An organic radical with 7 nuclei, in a field

An electron spin 1/2 has H = 20 Sᶻ + Σ A S·I (model values, MHz) with 1 × ¹³C (I = 1/2, A = 20), 1 × ¹H (I = 1/2, A = 10), 1 × ¹H (I = 1/2, A = 8) and 4 × ¹H (I = 1/2, A = 3). Bound the lowest energy E at M = Sᶻ + Σ Iᶻ = −2 and 0.

Bounds are rounded outwards (lower ones down, upper ones up), and the pieces' minima and the coefficients in Hψ/ψ are rounded down. Gains and percentages come from the printed bounds.

A star of bonds has no sign problem, so by Perron–Frobenius each group's total spin K is maximal in the lowest state, K = (1/2, 1/2, 1/2, 2). Give each a piece A S·K + βSᶻ − μm, with m = Sᶻ + Kᶻ. These sum to H − μM if Σβ = 20 + 3μ, and then E ≥ μM + the sum of their minima. Their lower Breit–Rabi levels are −A/4 − μm − ½√(A²(K+½)² + 2Aβm + β²), or AK/2 ± β/2 − μm in the stretched states m = ±(K+½). With μ = 0, β = (11, 5, 4, 0) gives E ≥ −16.413 − 8.091 − 6.473 − 4.500 = −35.477 at every M.

Barta's bound is E ≥ min Hψ/ψ for any ψ > 0, with the off-diagonal elements made negative. View a group as 2K qubits with n up, and take ψ = Π zⁿ. To the diagonal energy, flip-flops add −Σ|A|z(2K − n)/2 with the electron up, and −Σ|A|n/(2z) with it down.

M = −2. The basis state Sᶻ = −1/2, Kᶻ = (1/2, 1/2, −1/2, −2) gives E ≤ −(20 + 20×1/2 + 10×1/2 − 8×1/2 − 3×2)/2 = −12.5. With μ = −8 the minima are:
  A = 20, β = −1.8, at m = 0: −5 − ½√(20² + 1.8²) ≥ −15.041
  A = 10, β = −0.9, at m = 0: −2.5 − ½√(10² + 0.9²) ≥ −7.521
  A = 8, β = −0.7, at m = 0: −2 − ½√(8² + 0.7²) ≥ −6.016
  A = 3, β = −0.6, at m = −5/2 (stretched): 3 + 0.3 − 20 ≥ −16.700
So E ≥ −15.041 − 7.521 − 6.016 − 16.700 + 16 = −29.278. With z = (1.4, 1.1, 0.73, 0.19), Hψ/ψ is at least:
  electron up, Σn = 1: −26.06 + 24n₁ + 10.5n₂ + 6.92n₃ + 1.785n₄, least at (0, 0, 0, 1): −24.275
  electron down, Σn = 2: 2.5 − 17.143n₁ − 9.546n₂ − 9.48n₃ − 9.395n₄, least at (1, 1, 0, 0): −24.189
So E ≥ −24.275 by Barta. Diagonalizing 11 states certifies [−19.5635, −19.5634], with ⟨Kᶻ⟩ ≈ (0.20, 0.08, −0.17, −1.88).

M = 0. The basis state Sᶻ = −1/2, Kᶻ = (1/2, 1/2, 1/2, −1) gives E ≤ −(20 + 20×1/2 + 10×1/2 + 8×1/2 − 3×1)/2 = −18. With μ = −0.8 the minima are:
  A = 20, β = 7, at m = 0: −5 − ½√(20² + 7²) ≥ −15.595
  A = 10, β = 3.6, at m = 0: −2.5 − ½√(10² + 3.6²) ≥ −7.815
  A = 8, β = 3, at m = 0: −2 − ½√(8² + 3²) ≥ −6.273
  A = 3, β = 4, at m = −1/2: −0.75 − 0.4 − ½√(7.5² − 12 + 4²) ≥ −5.032
So E ≥ −15.595 − 7.815 − 6.273 − 5.032 = −34.715. With z = (1.6, 1.6, 1.6, 1.6), Hψ/ψ is at least:
  electron up, Σn = 3: −42.5 + 26n₁ + 13n₂ + 10.4n₃ + 3.9n₄, least at (0, 0, 0, 3): −30.8
  electron down, Σn = 4: 2.5 − 16.25n₁ − 8.125n₂ − 6.5n₃ − 2.438n₄, least at (1, 1, 1, 1): −30.813
So E ≥ −30.813 by Barta. Diagonalizing 16 states certifies [−23.056, −23.055], with ⟨Kᶻ⟩ ≈ (0.36, 0.40, 0.39, −0.81).

Each bound's distance from the upper end of E's enclosure, relative to that end's gain below the basis state. The last two bounds optimize a log ψ that is quadratic in the n's:
M | gain | pieces | Barta | quadratic, lower | quadratic, upper
−2 | 7.0634 | 138% | 67% | −19.5635 (<0.01%) | −19.5634 (<0.01%)
0 | 5.055 | 231% | 153% | −23.47 (8.2%) | −23.034 (0.42%)